A ring of 17 squares around 1/2 of a flux quantum

· A B C D ·
E F ○ G H I
J K L M N O
P · Q · · ·

A flux f = 1/2 threads the hole ○, and the lettered unit squares are field-free, with Neumann walls. Bound the lowest eigenvalue λ₁ of the continuum magnetic Laplacian.

Bounds, including those on the difference between two levels, are rounded outwards (lower ones down, upper ones up). Gaps and that difference come from the printed bounds.

For an upper bound, let ψ have constant modulus, and let its phase change only across the strips from the hole to the outside: B of length 1; EF and LQ of length 2; GHI of length 3. They add like resistors, to Σ1/length = 7/3, so λ₁ ≤ π²/(17×7/3) ≤ 0.249.

From below, split ψ into its means on the squares and a remainder, which costs at least π². That gives 1/λ₁ ≤ 1/a + 1/π², where a is the lowest level of the squares' graph Laplacian, with the phase π on KL. Less 0.0613, that matrix has these Gaussian pivots:

square | neighbours | diagonal | pivot
A | B F | 1.9387 | 1.939
B | A C | 1.9387 | 1.423
C | B D G | 2.9387 | 2.236
D | C H | 1.9387 | 1.491
E | F J | 1.9387 | 1.939
F | A E K | 2.9387 | 1.644
G | C H M | 2.9387 | 2.330
H | D G I N | 3.9387 | 2.520
I | H O | 1.9387 | 1.542
J | E K P | 2.9387 | 2.257
K | F J L | 2.9387 | 1.539
L | K M Q | 2.9387 | 2.289
M | G L N | 2.9387 | 1.970
N | H M O | 2.9387 | 1.619
O | I N | 1.9387 | 0.155
P | J | 0.9387 | 0.200
Q | L | 0.9387 | 0.0011

All 17 are positive, so a > 0.0613 and λ₁ ≥ 0.0609. On Crouzeix–Raviart triangles of diameter h:

h | edges | Liu's bound | linear Ritz | gap/Ritz | time
1 | 115 | 0.0692 | 0.0908 | 24% | 10 ms
1/2 | 434 | 0.0746 | 0.0833 | 10% | 20 ms
1/4 | 1684 | 0.0770 | 0.0805 | 4.3% | 40 ms
1/8 | 6632 | 0.0780 | 0.0794 | 1.8% | 0.2 s

Given Liu's bound on a higher level, Lehmann–Goerisch with quartic elements encloses two.

f | graph bound | given | λ₁ | λ₂ | strips' bound
1/12 | 0.00226 | λ₃ ≥ 0.643 | 0.002937 to 0.002938 | 0.2193 to 0.2194 | π²/1428 ≤ 0.00692
1/6 | 0.00901 | λ₃ ≥ 0.649 | 0.01162 to 0.01163 | 0.2052 to 0.2053 | π²/357 ≤ 0.0277
1/4 | 0.0198 | λ₃ ≥ 0.657 | 0.02564 to 0.02565 | 0.1840 to 0.1842 | 3π²/476 ≤ 0.0623
1/3 | 0.0342 | λ₃ ≥ 0.665 | 0.04416 to 0.04417 | 0.1587 to 0.1588 | 4π²/357 ≤ 0.111
5/12 | 0.0505 | λ₃ ≥ 0.672 | 0.06513 to 0.06515 | 0.1329 to 0.1330 | 25π²/1428 ≤ 0.173
1/2 | 0.0609 | λ₃ ≥ 0.675 | 0.07866 to 0.07868 | 0.1177 to 0.1178 | 3π²/119 ≤ 0.249

At f = 1/2 they avoid crossing by 0.0390 to 0.0392, and the lower quartic state has these probabilities, in percent and uncertified:

   ·  0.1  1.4  5.4  8.2    ·
 2.0  1.3    ○  7.4  9.6 11.3
 3.0  3.5  6.0  8.4 10.4 11.7
 3.6    ·  6.7    ·    ·    ·